Building the Kantorovich potential of three electrons on 8 sites of a face-centred cubic lattice

A finite lattice model has three electrons, at most one per site. With coordinates in units of 1/√2, the sites are A (1,0,0), B (0,1,0), C (1,2,0), D (0,0,1), E (2,0,1), F (1,1,1), G (1,0,2), H (2,1,2). The Coulomb pair energy 100/r is rounded to w = 100, 71, 58, 50 at squared distances r² = 1, 2, 3, 4. The mean occupations are ρ = A 0.35, B 0.65, C 0.25, D 0.3, E 0.7, F 0.35, G 0.2, H 0.2. A plan is a mixture of configurations (lists of occupied sites) with these means, and V is the least mean repulsion of any plan. No quantum state with these occupations has less.

The pair energies are
    B   C   D   E   F   G   H
A 100  71 100 100 100  71  58
B     100 100  58 100  58  50
C          58  58 100  50  58
D              71 100 100  58
E                 100 100 100
F                     100 100
G                         100

Given any potential u on the sites, call a configuration's repulsion minus its sum of u its net energy. If c is the lowest of the 56 net energies, averaging gives V ≥ c + Σ u_i ρ_i. Start from u = 0. The lowest configuration is CDH, so V ≥ c = 58 + 58 + 58 = 174.

If every lowest configuration has at most k electrons in a set S, but ρ(S) > k, raising u on S by δ gains δ(ρ(S) − k), until a fuller configuration ties. Each step scans many sets for an S with a large gain. It lists the configurations that are lowest, then one that ties with them soonest and its present net energy.
1. S = BF has ρ = 1 but gets none from CDH. ABH has 1 there, at 208, so δ = 34. Now u = (0, 34, 0, 0, 0, 34, 0, 0), c = 174, V ≥ 208.
2. S = ADEF has ρ = 1.7 but gets at most 1 from ABH, BCG, BCH, BDH, BEH, BGH, CDH. CDE has 2 there, at 187, so δ = 13. Now u = (13, 34, 0, 13, 13, 47, 0, 0), c = 161, V ≥ 217.1.
3. S = ADFG has ρ = 1.2 but gets at most 1 from ABH, BDH, BEH, CDE, CDH. BFG has 2 there, at 258 − 34 − 47 = 177, so δ = 16. Now u = (29, 34, 0, 29, 13, 63, 16, 0), c = 145, V ≥ 220.3.
4. S = AE has ρ = 1.05 but gets at most 1 from ABH, BDH, BFG, CDE, CDH. ABE has 2 there, at 258 − 29 − 34 − 13 = 182, so δ = 37. Now u = (66, 34, 0, 29, 50, 63, 16, 0), c = 108, V ≥ 222.15.
5. S = BDFG has ρ = 1.5 but gets 1 from ABE, ABH, CDE. BEF has 2 there, at 258 − 34 − 50 − 63 = 111, so δ = 3. Now u = (66, 37, 0, 32, 50, 66, 19, 0), c = 105, V ≥ 223.65.
6. S = ADEFGH has ρ = 2.1 but gets 2 from ABE, ABH, BEF, CDE. ADH has 3 there, at 216 − 66 − 32 = 118, so δ = 13. Now u = (79, 37, 0, 45, 63, 79, 32, 13), c = 79, V ≥ 224.95.
7. S = EGH has ρ = 1.1 but gets 1 from ABE, ABH, ADH, AEF, BEF, CDE. BEG has 2 there, at 216 − 37 − 63 − 32 = 84, so δ = 5. Now u = (79, 37, 0, 45, 68, 79, 37, 18), c = 74, V ≥ 225.45.
8. S = ABCDFG has ρ = 2.1 but gets 2 from ABE, ABH, ADH, AEF, BEF, BEG, CDE. ABG has 3 there, at 229 − 79 − 37 − 37 = 76, so δ = 2. Now u = (81, 39, 2, 47, 68, 81, 39, 18), c = 70, V ≥ 225.65.

The lowest configurations can now be mixed into ρ, and such a plan attains the bound:
probability | configuration | repulsion | sum of u
0.35 | BEF | 58 + 100 + 100 = 258 | 188
0.2 | CDE | 58 + 58 + 71 = 187 | 117
0.1 | ABH | 100 + 58 + 50 = 208 | 138
0.1 | ADH | 100 + 58 + 58 = 216 | 146
0.1 | BEG | 58 + 58 + 100 = 216 | 146
0.05 | ABE | 100 + 100 + 58 = 258 | 188
0.05 | ABG | 100 + 71 + 58 = 229 | 159
0.05 | ACG | 71 + 71 + 50 = 192 | 122
Hence V = 0.35·258 + 0.2·187 + 0.1·208 + 0.1·216 + 0.1·216 + 0.05·258 + 0.05·229 + 0.05·192 = 225.65, which is 92.56 below the mean field, Σ_{i<j} w_ij ρ_i ρ_j ≈ 318.21. Relative to that 92.56, the gap was 56% initially, 9.2% after step 2, 3.8% after step 4, 0.76% after step 6 and 0.22% after step 7.